Raising a 2-RDM bound without knowing the answer: 9 electrons in 8 orbitals of the thioformyl radical with its S–C–H angle at 180°

The thioformyl radical (CHS, SMILES [CH]=S), with its S–C–H angle set to 180°. It lies in the xy plane. Bond lengths in Å: C–S 1.56; C–H 1.08. We keep 9 electrons in 8 localized ROHF/def2-SVP orbitals of the doublet, and freeze the other 14. Filled in the mean field: 1 = σ(C–S), 2 = σ(C–H), 3 = π(C–S), 4 = πz(C–S). Half filled: 5 = π*(C–S). Empty: 6 = πz*(C–S), 7 = σ*(C–S), 8 = σ*(C–H).

H = Σ h_pq E_pq + ½ Σ (pq|rs)(E_pq E_rs − δ_qr E_ps), where E_pq = a_p†a_q + b_p†b_q, and a and b annihilate up and down electrons. Our bounds are for this finite model, defined by these rounded integrals, with h_pq = h_qp, (pq|rs) = (qp|rs) = (rs|pq) and all others zero. Repulsion integrals under 15 were replaced by their mean field. All energies are in millihartree.
h11 = −4532, h22 = −3837, h33 = −3361, h44 = −3429, h55 = −3349, h66 = −3446, h77 = −3275, h88 = −2840, h12 = −86, h17 = −271, h18 = 121, h27 = −10, h28 = −503, h35 = −342, h46 = −334, h78 = −59
(11|11) = 699, (11|22) = 375, (11|33) = 450, (11|44) = 461, (11|55) = 446, (11|66) = 472, (11|77) = 579, (11|88) = 376, (22|22) = 704, (22|33) = 286, (22|44) = 308, (22|55) = 430, (22|66) = 430, (22|77) = 352, (22|88) = 653, (33|33) = 425, (33|44) = 382, (33|55) = 371, (33|66) = 365, (33|77) = 429, (33|88) = 277, (44|44) = 417, (44|55) = 356, (44|66) = 403, (44|77) = 432, (44|88) = 298, (55|55) = 440, (55|66) = 416, (55|77) = 420, (55|88) = 408, (66|66) = 473, (66|77) = 447, (66|88) = 410, (77|77) = 541, (77|88) = 351, (88|88) = 668
(13|13) = 50, (14|14) = 56, (15|15) = 28, (16|16) = 28, (17|17) = 119, (18|18) = 16, (25|25) = 46, (26|26) = 42, (28|28) = 151, (34|34) = 19, (35|35) = 94, (37|37) = 26, (46|46) = 112, (47|47) = 27, (56|56) = 19, (57|57) = 26, (58|58) = 24, (67|67) = 34, (68|68) = 25
(11|17) = 65, (11|18) = −57, (11|27) = 18, (11|28) = 92, (11|35) = 55, (11|46) = 51, (11|78) = −34, (22|17) = 91, (22|18) = 22, (22|27) = −49, (22|28) = 24, (22|35) = 118, (22|46) = 129, (22|78) = −25, (33|17) = −16, (33|18) = −22, (33|27) = 16, (33|28) = 53, (33|35) = −27, (33|46) = −23, (44|18) = −21, (44|28) = 58, (55|17) = 68, (55|28) = 87, (55|35) = 67, (55|46) = 63, (55|78) = −19, (66|17) = 66, (66|28) = 97, (66|35) = 54, (66|46) = 69, (66|78) = −21, (77|17) = 39, (77|18) = −41, (77|28) = 86, (77|35) = 20, (77|46) = 18, (77|78) = −30, (88|17) = 94, (88|18) = 20, (88|27) = −42, (88|28) = −16, (88|35) = 109, (88|46) = 120, (88|78) = −24
(12|28) = 15, (13|15) = 24, (13|25) = 20, (13|57) = 29, (14|16) = 21, (14|26) = 22, (14|67) = 38, (15|25) = 22, (15|57) = 22, (15|58) = 15, (16|26) = 20, (16|47) = 20, (16|67) = 20, (16|68) = 15, (17|28) = 36, (17|35) = 76, (17|46) = 87, (17|78) = −21, (23|25) = 20, (24|26) = 23, (24|68) = 16, (25|57) = 15, (25|58) = 28, (26|48) = 15, (26|67) = 18, (26|68) = 29, (28|35) = 32, (28|46) = 37, (28|78) = −21, (35|46) = 81

We want a good lower bound on the energy E of the lowest doublet, and will compare with a trial state only at the end. The variational 2-RDM (two-electron reduced density matrix) lower bound, or bootstrap, is a semidefinite program. Its unknowns are the one- and two-body moments (expectation values), and it minimizes ⟨H⟩ under conditions that the true state meets. The moments that it finds, the minimizer, need not be those of any state. They can be taken real, and averaged over spin rotations and the changes of orbitals' signs that leave H unchanged. For an open shell, averaging over rotations makes the program smaller but the bound weaker. We start with the sum rules ⟨N⟩ = 9, ⟨E_pq N⟩ = 9⟨E_pq⟩ and ⟨S²⟩ = ¾, and with ⟨O†O⟩ ≥ 0 for every O that removes two electrons (the P condition), adds two (Q) or moves one (G). At each step we try further conditions, going on to larger ones, up to a limit, if none gains much. We shortlist them by their results, and from that list keep the cheapest that gains at least nine tenths as much as the best.

For orbital 1, say, α1 = a1†a1, β1 = b1†b1, α1′ = 1 − α1, n1 = E11, m1 = 2 − n1, q1 = n1 − 1, S1 is its spin, and z1 and s1 project on zero and single occupation. Numbers are computed in floating point unless they are called proved. Proved bounds are rounded outwards. Unproved energies and gains can be off by 1 in their last digit, as we round them so that they add up. Working uses the printed numbers, an expectation value given without working uses the unrounded moments, and a 0 may be a small number rounded.

Step 1. P, Q and G give −19691.345. We show a few of the moments, rounded, in units of 10⁻⁴.
moment | meaning | minimizer
n6 | electrons in πz*(C–S) | 1971
m4 | holes in πz(C–S) | 1024
q5 | excess electrons in π*(C–S) | −537
m4n6 | holes in πz(C–S) times electrons in πz*(C–S) | 1861
m2n8 | holes in σ(C–H) times electrons in σ*(C–H) | 561
m3n6 | holes in π(C–S) times electrons in πz*(C–S) | 517
S5·S6 | spin correlation of π*(C–S) and πz*(C–S) | 413
S4·S5 | spin correlation of πz(C–S) and π*(C–S) | −318
S4·S6 | spin correlation of πz(C–S) and πz*(C–S) | −139
E64² | a pair from πz(C–S) to πz*(C–S) | −3050
E53E64 | electrons from π(C–S) to π*(C–S) and from πz(C–S) to πz*(C–S) | −2392
E82² | a pair from σ(C–H) to σ*(C–H) | −1993

Erdahl's T1 condition is ⟨O†O + OO†⟩ ≥ 0 for any sum O of products of three annihilators. The three-body terms cancel. T2 is like T1, but for products of a creator followed by two annihilators. The negative eigenvalues of the whole T1 matrix, over spin orbitals, add up to −6015 in those units, with most weight on products of the orbitals 456 (9%), 268 (7%), 355 (6%) and 466 (5%). Those of T2 add up to −22292, led by 4†28 (2%), 2†25 (2%), 2†26 (2%) and 5†17 (2%).

To find the numbered tests, we scan thousands of simple inequalities at the minimizer, and pick a few that it breaks, favouring short ones with a large estimated gain.

(1) X = m3 − q5, or 3 less the electrons in π(C–S) and π*(C–S), takes integer values, so X² ≥ X.
⟨X⟩ = ⟨m3 − q5⟩ = 467 − (−537) = 1004
⟨X²⟩ = ⟨1 + m3 + 2 z3 − s5 − 2 m3q5⟩ = 10000 + 467 + 2(128) − 9392 − 2(387) = 557
⟨½X(X − 1)⟩ = ½(557) − ½(1004) = −223.5, which is impossible.

(2) An odd number of electrons in π(C–S) leaves a net spin. With Y = m3 − 2 q5 − 1 and T = 2 S2 + S3, Y + 2Tz is odd, so its square is at least 1, and averaging over rotations gives 3Y² + 4T² ≥ 3.
⟨Y²⟩ = ⟨5 − m3 + 4 q5 + 2 z3 − 4 s5 − 4 m3q5⟩ = 50000 − 467 + 4(−537) + 2(128) − 4(9392) − 4(387) = 8525
⟨T²⟩ = ⟨3 s2 + ¾ s3 + 4 S2·S3⟩ = 3(20) + ¾(211) + 4(−16) ≈ 154
⟨3Y² + 4T² − 3⟩ = 3(8525) + 4(154) − 30000 = −3809, which is impossible.

Braces limit O to some orbitals. Three sets in braces give the orbitals for each of O's three factors. Doublet or quartet limits O to that spin. We can ask that a few orbitals have a positive reduced density matrix, with only the electron numbers and spins that the other orbitals can complete. Its higher moments are new unknowns, shared with any other condition on those orbitals.
A condition's cost is its number of Lagrange multipliers: one for an equation or inequality, and r(r + 1)/2 for each spin block with r rows, which makes 6304 for P, Q and G. Its least eigenvalue is that of its matrix at the current minimizer, in the moments' units, with a row for each distinct product of operators. Its gain is the rise in the bound when we add it and solve again. A density matrix has a row for each allowed state. Higher moments are chosen to make the least eigenvalue as large as possible, even where kept conditions share them.
To search for good orbitals for a type of condition, we estimate the gains of many choices, solve with up to three of the most promising, and list the best. Other candidates may just take the orbitals of a numbered test. In all we solve with 13 conditions, and list 10.
condition | cost | least eigenvalue | gain
(1) alone | 1 | – | 0.583
(1) for every choice of orbitals | 28 | – | 0.669
density matrix of {2,3,5} | 105 | −10 | 0.781
T1 on {3,4}{3,4,5}{4,5,6} | 146 | −260 | 1.933
(2) for every choice of orbitals | 336 | – | 0.422
T2 on {1,2,5,7,8}†{2}{2,5,8} | 380 | −67 | 1.589
density matrices of all pairs | 420 | −46 | 0.893
density matrices of {1,2,7}, {1,5,7}, {2,5,8} and {2,6,8} | 420 | −3.6 | 3.047
density matrix of {1,2,7,8} | 944 | −1.4 | 5.036
quartet T2 on {1,2,5,7,8} | 1275 | −121 | 3.790
We keep the density matrix of {1,2,7,8}, and the bound rises to −19686.309.

Step 2. The unit is now 10⁻³. From here on we mostly pick moments that have changed a lot, or that a test below depends on.
moment | meaning | last minimizer | minimizer
q5 | excess electrons in π*(C–S) | −54 | −58
m3m4 | holes in π(C–S) times holes in πz(C–S) | 34 | 33
S4·S5 | spin correlation of πz(C–S) and π*(C–S) | −32 | −37
S5·S8 | spin correlation of π*(C–S) and σ*(C–H) | −7 | −3
E87 | an electron from σ*(C–S) to σ*(C–H) | 10 | 11

The negative eigenvalues of T1 add up to −477, led by 456 (11%), 268 (7%), 355 (7%) and 356 (7%). Those of T2 add up to −1702, led by 4†28 (3%), 4†45 (3%), 5†17 (2%) and 4†46 (2%).

(3) An odd number of electrons in π(C–S) and πz(C–S) leaves a net spin. With Y = m3 + m4 − 2 q5 − 1 and T = S3 − S4, Y + 2Tz is odd, so 3Y² + 4T² ≥ 3.
⟨Y²⟩ = ⟨5 − m3 − m4 + 4 q5 + 2 z3 + 2 z4 − 4 s5 + 2 m3m4 − 4 m3q5 − 4 m4q5⟩ = 5000 − 45 − 100 + 4(−58) + 2(13) + 2(30) − 4(936) + 2(33) − 4(38) − 4(7) = 851
⟨T²⟩ = ⟨¾ s3 + ¾ s4 − 2 S3·S4⟩ = ¾(20) + ¾(40) − 2(5) = 35
⟨3Y² + 4T² − 3⟩ = 3(851) + 4(35) − 3000 = −307, which is impossible.

(4) W = 2 S4·S5 + S4·S6 vanishes unless πz(C–S) has an unpaired electron. If only orbital 5 has one too, W ≥ −3/2, and if only 6 has, W ≥ −¾. If both have, W is ¾ in the quartet and −¾ ± ½√3 in the doublets. So, rounding down, W ≥ −(13/8) s4.
⟨(13/8) s4 + 2 S4·S5 + S4·S6⟩ = (13/8)(40) + 2(−37) + (−13) = −22, which is impossible.

T2′ extends T2 by letting each of its two squares add its own single annihilators, on any of the same orbitals, to O.
We solve with 17 conditions, and list 11.
condition | cost | least eigenvalue | gain
(3) alone | 1 | – | 0.284
T1 on {3,5}{4,5}{4,5,6} | 101 | −26 | 1.793
density matrix of {3,4,5} | 105 | −1.1 | 0.636
density matrix of {1,5,7} | 105 | −0.35 | 0.477
density matrices of {1,5,7}, {2,4,8} and {2,6,8} | 315 | −0.47 | 1.834
(4) for every choice of orbitals | 336 | – | 0.118
T2 on {1,2,7}†{4,5}{3,5,6} | 681 | −11 | 1.286
density matrix of {3,4,5,6} | 944 | −0.59 | 4.018
quartet T2 on {1,2,5,7,8} | 1275 | −7.5 | 1.958
T1 on {2,3,4,5,6,8} | 2695 | −28 | 3.883
T2′ on {1,2,3,5,7,8}†{3,5}{4,5,6} | 3868 | −15 | 2.108
We keep the density matrix of {3,4,5,6}, and the bound rises to −19682.291.

Step 3. The unit is now 10⁻⁴.
moment | meaning | last minimizer | minimizer
m2 | holes in σ(C–H) | 300 | 294
S2·S6 | spin correlation of σ(C–H) and πz*(C–S) | 16 | 36
S4·S5 | spin correlation of πz(C–S) and π*(C–S) | −372 | 8
S5·S6 | spin correlation of π*(C–S) and πz*(C–S) | 398 | 10
E34E65 | electrons from πz(C–S) to π(C–S) and from π*(C–S) to πz*(C–S) | 111 | −201

The negative eigenvalues of T1 add up to −1907, led by 258 (14%), 268 (12%), 147 (10%) and 347 (6%). Those of T2 add up to −10069, led by 4†28 (4%), 4†26 (3%), 6†17 (3%) and 2†25 (3%).

(5) The spin of πz*(C–S) can couple to σ(C–H) only while that holds one electron, and S2·S6 is −¾ in a singlet and ¼ in a triplet. So S2·S6 ≤ ¼ s2.
⟨¼ s2 − S2·S6⟩ = ¼(43) − 36 = −25.25, which is impossible.

We solve with 9 conditions, and list 6.
condition | cost | least eigenvalue | gain
density matrix of {2,6} | 15 | −13 | 0.168
(5) for every choice of orbitals | 56 | – | 0.243
density matrix of {2,5,6,8} | 944 | −1.2 | 2.493
quartet T2 on {1,2,5,7,8} | 1275 | −60 | 1.658
T2 on {2,4,6}†{2,7}{1,2,6,7,8} | 1407 | −52 | 1.150
T1 on {2,3,4,5,6,8} | 2695 | −55 | 1.748
We keep the density matrix of {2,5,6,8}, and the bound rises to −19679.798.

Step 4.
moment | meaning | last minimizer | minimizer
n7 | electrons in σ*(C–S) | 275 | 264
q5 | excess electrons in π*(C–S) | −7 | 121
s5 | π*(C–S) singly occupied | 9427 | 9574
S4·S7 | spin correlation of πz(C–S) and σ*(C–S) | 45 | 33
E71 | an electron from σ(C–S) to σ*(C–S) | −330 | −325

The negative eigenvalues of T2 add up to −7246, led by 6†17 (3%), 5†17 (3%), 7†57 (2%) and 2†25 (2%).

(6) While σ*(C–S) holds one electron, the other orbitals have spin 0 or 1, to make ½ in all. Then S7·S = ½(S² + S7² − (S − S7)²) is ¾ or −¼. So S7·S ≥ −¼ s7.
⟨S7·S⟩ = ⟨¾ s7 + S1·S7 + S2·S7 + S3·S7 + S4·S7 + S5·S7 + S6·S7 + S7·S8⟩ = ¾(105) + (−53) + 1 + 13 + 33 + (−68) + (−59) + (−26) ≈ −80
⟨¼ s7 + S7·S⟩ = ¼(105) + (−80) ≈ −54, which is impossible.

We solve with 7 conditions, and list 5.
condition | cost | least eigenvalue | gain
(6) alone | 1 | – | 0.178
density matrices of {1,2,6}, {1,5,7}, {1,6,7} and {5,7,8} | 420 | −2.6 | 0.581
density matrices of all pairs | 420 | −5.3 | 0.045
quartet T2 on {1,2,3,5,7,8}†{1,5,7,8}{2,5,7,8} | 1830 | −66 | 1.383
quartet T2 on {1,2,5,6,7,8} | 4095 | −66 | 1.702
We keep quartet T2 on {1,2,5,6,7,8}, and the bound rises to −19678.096.

Step 5.
moment | meaning | last minimizer | minimizer
m4 | holes in πz(C–S) | 928 | 899
S1·S5 | spin correlation of σ(C–S) and π*(C–S) | −10 | 8
S4·S6 | spin correlation of πz(C–S) and πz*(C–S) | −187 | −199
S5·S7 | spin correlation of π*(C–S) and σ*(C–S) | −68 | −21
E64² | a pair from πz(C–S) to πz*(C–S) | −3051 | −3094

The negative eigenvalues of T2 add up to −4938, led by 4†46 (3%), 4†17 (3%), 2†25 (2%) and 4†16 (2%).

(7) This tests the amplitude for moving two electrons from σ(C–H) and πz*(C–S) to πz(C–S) and σ*(C–H) with the T2 operators u = b4†a4a6, v = b2†a2a4, w = b1†a1a6 and x = b2†a4a8, writing (u,v) for ⟨u†v + vu†⟩.
(u,u) = ⟨α4β4′α6 + α4′β4α6′⟩ = ⟨½ m4 − z4 + ⅔ S4·S6⟩ = ½(899) − 290 + ⅔(−199) ≈ 26.8
(v,v) = ⟨α2β2′α4 + α2′β2α4′⟩ = ⟨½ m2 − z2 + ⅔ S2·S4⟩ = ½(266) − 98 + ⅔(−41) ≈ 7.7
(w,w) = ⟨α1β1′α6 + α1′β1α6′⟩ = ⟨½ m1 − z1 + ⅔ S1·S6⟩ = ½(226) − 47 + ⅔(33) = 88
(x,x) = ⟨β2′α4α8 + β2α4′α8′⟩ = ⟨½ m4 − ¼ m2m4 + ¼ m2n8 − ¼ m4n8 + ⅓ S2·S4 + ⅓ S2·S8 + ⅓ S4·S8⟩ = ½(899) − ¼(83) + ¼(422) − ¼(92) + ⅓(−41) + ⅓(−6) + ⅓(−11) ≈ 492
(u,v) = ⟨a6†b2†b4a2⟩ = ⟨−⅙ E64m2 + ⅓ E62E24⟩ = −⅙(19) + ⅓(−44) ≈ −17.8
(u,w) = ⟨−a1†b4†b1a4⟩ = ⟨⅔ S1·S4⟩ = ⅔(−61) ≈ −41
(u,x) = ⟨−a8†b4†b2a6⟩ = ⟨−⅓ E42E86 − ⅙ E82E46⟩ = −⅓(−388) − ⅙(218) = 93
(v,w) = 0
(v,x) = ⟨−a8†a2β2′ + a8†a2α4′⟩ = ⟨−½ E82m2 + ⅙ E82m4 + ⅙ E84E42⟩ = −½(17) + ⅙(−72) + ⅙(30) = −15.5
(w,x) = 0
For O = 5u + 3v + 2w − x, (O,O) = 25(26.8) + 9(7.7) + 4(88) + 492 + 30(−17.8) + 20(−41) − 10(93) + 12(0) − 6(−15.5) − 4(0) ≈ −608, which is impossible.

We solve with 9 conditions, and list 7.
condition | cost | least eigenvalue | gain
(7) with any coefficients | 10 | −16 | 0.078
density matrices of all pairs | 420 | 0.26 | 0.000
T2 on {1,2,4}†{1,4}{2,6,8} | 837 | −19 | 0.103
density matrix of {1,4,6,7} | 944 | −0.58 | 1.141
quartet T2 on {1,2,3,5,7,8}†{1,5,7,8}{2,5,7,8} | 1830 | −11 | 0.029
quartet T2 on {1,2,4,6,7,8} | 4095 | −31 | 1.003
T2 on {1,2,4,6,7,8}†{4,6,8}{1,2,4,8} | 8745 | −33 | 0.689
The last addition has cut the gain of quartet T2 on {1,2,3,5,7,8}†{1,5,7,8}{2,5,7,8} from 1.383 to 0.029. We keep the density matrix of {1,4,6,7}, and the bound rises to −19676.955.

We stop here, as the conditions' gains have become small next to their total so far.

How much is still missing? The bound has risen by 14.390, while the sum of T2's negative eigenvalues, in units of 10⁻³, has gone from −2229 to −351. But that sum can't see what T2 itself misses, so a small one doesn't mean a small gap. To know, we need an upper bound.
A configuration lists the number of electrons in each orbital. The upper bound comes from a trial state, here the lowest doublet eigenvector, at −19668.052. Its main configurations, with their weights rounded down, are 22221000 92.5%, 22201200 2.1%, 22112100 1.7%, 12211110 0.69%, 20221002 0.63%, 22211100 0.35%. So the gap was 23.293 and is now 8.903, with 62% of it closed.

These five additions cost 7871. Leaving out each addition in turn would lose 2.540, 2.794, 1.679, 1.141 and 1.141. For comparison, P, Q and G would leave 11.788 with all of T1 at a cost of 15792, or 1.092 with all of T2′ at a cost of 164856.

For the member of the multiplet with Sz = S, which S₊ annihilates, instead of the average over rotations, P, Q and G alone would cost 18200 and leave an energy gap of 13.790.

For the conditions that we kept, the Lagrange multipliers write H as a constant plus terms with nonnegative expectation values (a sum-of-squares certificate, too long to print). Rounding them and the trial state, checking in exact arithmetic and rounding the result outwards proves −19676.956 ≤ E ≤ −19668.051.
Evaluating the certificate in the trial state shows where the remaining gap is, rounded so as to add up: 0.240 in P, 1.048 in Q, 4.232 in G, 0.390 in the density matrix of {1,2,7,8}, 0.434 in the density matrix of {3,4,5,6}, 0.661 in the density matrix of {2,5,6,8}, 1.128 in quartet T2 on {1,2,5,6,7,8} and 0.770 in the density matrix of {1,4,6,7}.